Classical Heisenberg spins on the checkerboard lattice, with J₁, J₂, J₃ and J₄

The infinite checkerboard lattice consists of the integer points (x, y) with x + y odd, with metric R² = x² + y². Only symmetries that also keep the grid of points with x and y both even count. Each site has a classical unit vector S in three dimensions, and H = Σ J Sᵢ·Sⱼ, counting each pair once, with couplings labelled by symmetry class.

class | R² | example | pairs per site
1 | 2 | (1,0) to (0,1) | 2
2 | 4 | (−1,0) to (1,0) | 1
3 | 8 | (−1,0) to (1,2) | 2
4 | 10 | (3,0) to (0,1) | 4

Bound the ground-state energy per site, E₀, for (J₁, J₂, J₃, J₄) = (−5, 1, 1, 4), (5, 2, −1, 1), (6, 4, 4, 1) and (−4, 1, 1, −1).

Decimal bounds are rounded outwards (lower ones down, upper ones up). The field that saturates the spins is rounded up, and gaps come from the printed bounds.

The Luttinger–Tisza method relaxes |S| = 1 on every site to ⟨|S|²⟩ = 1 on average. The energy is then a quadratic form in Fourier modes, so E₀ ≥ min λ(k), where λ is the lowest eigenvalue of Λ = ½ Σ J e^(ik·r), summed over the separations r from one sublattice to another. Here k·r = ux + vy, and the sublattices are those of (0,1) and (1,0). The nonzero upper entries are
Λ₁₁ = J₂ cos 2v + 2J₃ cos 2u cos 2v
Λ₁₂ = 2J₁ cos u cos v + 2J₄(cos 3u cos v + cos u cos 3v)
Λ₂₂ = J₂ cos 2u + 2J₃ cos 2u cos 2v

Symmetric points of the zone, with some exact eigenvalues, are:
k₁ = (0°, 0°): J₂ + 2J₃ − 2J₁ − 4J₄, 2J₁ + J₂ + 2J₃ + 4J₄
k₂ = (90°, 0°): −J₂ − 2J₃, J₂ − 2J₃
k₃ = (90°, 90°): 2J₃ − J₂ (×2)

For (−5, 1, 1, 4), in terms of each class's mean C = ⟨Sᵢ·Sⱼ⟩, the energy per site is E = −10C₁ + C₂ + 2C₃ + 16C₄ ≥ −29. A squared sum of the spins a, b, c, … of a cluster is never negative, and averaging it over the cluster's symmetry images constrains these means. Brackets give the classes of its pairs. Elaborate squares can do better than simple ones, but are listed only where they match the best bound from λ.
On the 4-site cluster a (0,−1), b (1,0), c (3,0), d (0,1) [ab, bd in class 1; ad, bc in 2; ac, cd in 4], ⟨|a − b + c + d|²⟩ = 4 − 4C₁ + 4C₄, so L₁ = 1 − C₁ + C₄ ≥ 0.
On the triangle a (0,−1), b (3,0), c (0,1) [ac in 2; ab, bc in 4], L₂ = ⟨|a + b + c|²⟩ = 3 + 2C₂ + 4C₄ ≥ 0.
On a (1,−2), b (0,−1), c (1,0), d (3,0), e (0,1), f (2,1) [ab, bc, ce, cf, df in 1; be, cd in 2; ac, ef in a further class 2′, with R² = 4; ad, bf in 3; ae, af, bd, de in 4], ⟨|a + b − c + d + e + f|²⟩ = 6 − 2C₁ + 4C₃ + 8C₄, so L₃ = 3 − C₁ + 2C₃ + 4C₄ ≥ 0.
On the rectangle a (0,−1), b (−1,0), c (2,1), d (1,2) [ab, cd in 1; ac, bd in 3; ad, bc in 4], ⟨|b + c − a − d|²⟩ = 4 − 4C₁ − 4C₃ + 4C₄, so L₄ = 1 − C₁ − C₃ + C₄ ≥ 0. So E + 85/6 = 8L₁ + (1/2)L₂ + (4/3)L₃ + (2/3)L₄ ≥ 0.
In floating point, λ = −3, −3, 1 at the symmetric points. The least found is −119/9, at k = (48.2°, 48.2°). A grid of N steps along each reciprocal period misses at most B(2π/N)²/8, where B sums bounds on Λ's second derivatives in those phases. With B = 51, the grids N = 8, 64, 8192 (refined only where needed, in interval arithmetic) have the least λ = −13, −13.2191, −13.2222, and so prove E₀ ≥ −17.0, −13.281, −13.2223.
Coplanar spins at azimuth k·r + φ on the site at r (one φ for each sublattice), with k = (48.2°, 48.2°), φ = (0°, 0°), all at polar angle 90° (as whenever none is given), have C = (0.44427, −0.11147, 0.01243, −0.54331) and E ≤ −13.2222. So −13.2223 ≤ E₀ ≤ −13.2222. Relative to the size of the upper bound, the gaps were 119% (bonds), 7.1% (squares) and 0.00076% (Luttinger–Tisza, all from the grid and rounding). The lower bound used only ⟨|S|²⟩ = 1, so it holds for every mode. The uniform mode has eigenvalue 9, so at magnetization M, E ≥ −13.2223 + 22.2223M², and a field h ≥ 44.45, which adds −hM, saturates the spins.

For (5, 2, −1, 1), E = 10C₁ + 2C₂ − 2C₃ + 4C₄ ≥ −18.
On (1,0), (3,0), (0,1) [ac in 1; ab in 2; bc in 4], ⟨|a + b + 2c|²⟩ = 6 + 4C₁ + 2C₂ + 4C₄, so L₅ = 3 + 2C₁ + C₂ + 2C₄ ≥ 0. So E + 14 = 2L₅ + 6(1 + C₁) + 2(1 − C₃) ≥ 0.
Here λ = −14, 0, −4 at the symmetric points. The least found is −14, at k₁.
Collinear spins with k = (0°, 0°), φ = (0°, 180°) have C = (−1, 1, 1, −1) and E = −14. So E₀ = −14. The gaps were 29% (bonds) and 0 (squares).

For (6, 4, 4, 1), E = 12C₁ + 4C₂ + 8C₃ + 4C₄ ≥ −28.
On a (2,−1), b (−1,0), c (0,1), d (1,2) [bc, cd in 1; ac, bd in 3; ab, ad in 4], ⟨|a + b + c + d|²⟩ = 4 + 4C₁ + 4C₃ + 4C₄, so L₆ = 1 + C₁ + C₃ + C₄ ≥ 0.
On the square a (0,−1), b (−1,0), c (1,0), d (0,1) [ab, ac, bd, cd in 1; ad, bc in 2], ⟨|a + b + c + d|²⟩ = 4 + 8C₁ + 4C₂, so L₇ = 1 + 2C₁ + C₂ ≥ 0. So E + 12 = 4L₆ + 4L₇ + 4(1 + C₃) ≥ 0.
Here λ = −4, −12, 4 at the symmetric points. The least found is −12, at k₂.
Coplanar spins with k = (103.4°, 0°), φ = (0°, 0°) have C = (−0.23175, 0.05371, −0.89259, 0.20685) and E ≤ −8.8794. Coplanar spins with periods (4,0), (0,4), pointing along [0,0,1] at (1,0), (1,2); [−1,0,0] at (0,1), (2,1); [0,0,−1] at (3,0), (3,2); [1,0,0] at (0,3), (2,3), have C = (0, −1, −1, 0) and E = −12. So E₀ = −12. The gaps were 133% (bonds) and 0 (squares).

For (−4, 1, 1, −1), E = −8C₁ + C₂ + 2C₃ − 4C₄ ≥ −15.
On (−1,0), (1,0), (0,1) [ac, bc in 1; ab in 2], ⟨|2c − a − b|²⟩ = 6 − 8C₁ + 2C₂, so L₈ = 3 − 4C₁ + C₂ ≥ 0.
On (−2,−1), (1,0), (0,1) [bc in 1; ac in 3; ab in 4], ⟨|a − 2b + c|²⟩ = 6 − 4C₁ + 2C₃ − 4C₄, so L₉ = 3 − 2C₁ + C₃ − 2C₄ ≥ 0. So E + 9 = L₈ + 2L₉ ≥ 0.
Here λ = −9, −3, 1 at the symmetric points. The least found is −9, at k₁.
Collinear spins with k = (0°, 0°), φ = (0°, 0°) have C = (1, 1, 1, 1) and E = −9. So E₀ = −9. The gaps were 67% (bonds) and 0 (squares).